Casimir bounds for Cu₈ as a ring of 7 with one edge capped

All 8 sites are Cu²⁺ (s = 1/2). H = Σ J Sᵢ·Sⱼ over 9 bonds (model values, cm⁻¹):
J = 10 on 1–2, 1–7, 1–8, 2–3, 2–8, 3–4, 4–5, 5–6, 6–7
Bound E₀, the lowest of its 256 energies, by splitting H into solvable pieces.

Bounds are rounded outwards (lower ones down, upper ones up). Gaps, the slack and its shares come from the printed numbers.

If H is a sum of pieces, E₀ is at least the sum of their lowest eigenvalues. S(A) sums the spins on the sites A, so S(A)² = Σ s(s+1) + 2Σ Sᵢ·Sⱼ. Two such spins of sizes a and b, coupled to c (written a ⊗ b → c), have S(A)·S(B) = [c(c+1) − a(a+1) − b(b+1)]/2. Images are under (1 2)(3 7)(4 6).

Minimizing each bond, E₀ ≥ −9×10×(1/2)×(1/2 + 1) = −67.5. That would need S₁·S(2,7,8) = −3×0.75 = −2.25, below its minimum −1.25.

A star is a site with some of its neighbours. A linear program shares the couplings among stars:
  5 S₁·S(2,7,8) ≥ −5×(1/2)×(3/2 + 1) = −6.25; likewise S₂·S(1,3,8)
  5 S₁·S(7,8) ≥ −5×(1/2)×(1 + 1) = −5; likewise S₂·S(3,8)
  10 S₄·S(3,5) ≥ −10×(1/2)×(1 + 1) = −10; likewise S₆·S(5,7)
Pairs in several pieces get their full J: 2×5 = 10 on 1–2, 1–7, 1–8 (and pairs equivalent by symmetry). So E₀ ≥ −2×6.25 − 2×5 − 2×10 = −42.5. No weights do better: ⟨Sᵢ·Sⱼ⟩ = −0.25 on 1–2; −0.5 on 1–7, 1–8, 2–3, 2–8, 3–4, 4–5, 5–6, 6–7 obeys all such inequalities at this energy. But it makes S(1,2,8)² = 2.25 + 2×(−0.25 − 2×0.5) = −0.25, below its minimum 0.75.

Adding triangles:
  5 S(1,2,8)² ≥ 5×(1/2)×(3/2) = 3.75
  10 S₃·S(2,4) ≥ −10×(1/2)×(1 + 1) = −10; likewise S₇·S(1,6)
  10 S₅·S(4,6) ≥ −10×(1/2)×(1 + 1) = −10
Subtract the squares' s(s+1) terms, 15×0.75 = 11.25. So E₀ ≥ 3.75 − 2×10 − 10 − 11.25 = −37.5.

Any state's mean energy bounds E₀ from above. A collinear state with 3, 5, 7, 8 down frustrates 1–2 and gives −8×2.5 + 2.5 = −17.5. In a coupled state Sᵢ acts as gᵢS(A) (projection theorem), with g = 1 at first. Joining A to B adds the energy K times the product S(A)·S(B), where K = Σ J gᵢgⱼ over the bonds between them:
  Align S(1,6) to 1: g = 1/2.
  Align S(3,8) to 1: g = 1/2.
  S(1,6) with S₇, 1 ⊗ 1/2 → 1/2: product (0.75 − 2 − 0.75)/2 = −1, K = 2×10×(1/2) = 10, energy −10; g scales by (2 − 1)/0.75 = 4/3 and −1/3.
  S(1,6,7) with S₄, 1/2 ⊗ 1/2 → 1: product (2 − 0.75 − 0.75)/2 = 0.25, K = 0, energy 0; g scales by 1/2 and 1/2.
  S(1,4,6,7) with S₅, 1 ⊗ 1/2 → 1/2: product (0.75 − 2 − 0.75)/2 = −1, K = 10×(1/2) + 10×(1/3) = 25/3, energy −25/3; g scales by (2 − 1)/0.75 = 4/3 and −1/3.
  S(1,4,5,6,7) with S(3,8), 1/2 ⊗ 1 → 1/2: product (0.75 − 0.75 − 2)/2 = −1, K = 10×(4/9)×(1/2) + 10×(1/2)×(2/3) = 50/9, energy −50/9; g scales by (0.75 − 1)/0.75 = −1/3 and 4/3.
  S(1,3…8) with S₂, 1/2 ⊗ 1/2 → 0: product (0 − 0.75 − 0.75)/2 = −0.75, K = 10×(−4/27) + 2×10×(2/3) = 320/27, energy −80/9.
So E₀ ≤ −10 − 25/3 − 50/9 − 80/9 = −295/9, with S = 0.

method | certified E₀ | relative gap to −34.873
9 bonds | ≥ −67.500 | 94%
+ 14 stars | ≥ −42.500 | 22%
+ 1 triangle | ≥ −37.500 | 7.5%
+ mixtures of S(A)², S(B)², S(A)·S(B) (<0.1 s) | ≥ −37.500 | 7.5%
SDP, ⟨O†O⟩ ≥ 0 for O linear in the spins (16 moments, <0.1 s) | ≥ −54.082 | 55%
SDP, O quadratic (127 moments, <0.1 s) | ≥ −34.906 | 0.095%
collinear | ≤ −17.500 | 50%
coupled | ≤ −32.777 | 6.0%
diagonalization (blocks ≤ 28, <0.1 s) | −34.874 to −34.873 | 0

Uncertified ⟨Sᵢ·Sⱼ⟩, averaged over images, in the ground state (coupled state in brackets): 0.115 (0.111) on 1–2, −0.511 (−0.500) on 1–7, −0.410 (−0.361) on 1–8, −0.422 (−0.417) on 3–4, −0.458 (−0.417) on 4–5. The last split's slack, −34.873 + 37.5 = 2.627, divides among its pieces by how far their means in that state (from unrounded correlations) exceed their minima:
piece | mean | minimum | share with images
10 S₃·S(2,4) | −9.335 | −10 | 51%
10 S₅·S(4,6) | −9.15 | −10 | 32%
5 S(1,2,8)² | 4.20 | 3.75 | 17%

Diagonalization finds S = 0 for the ground state. It puts other total spins, led by 1, above −30.208, so at least 4.665 cm⁻¹ higher.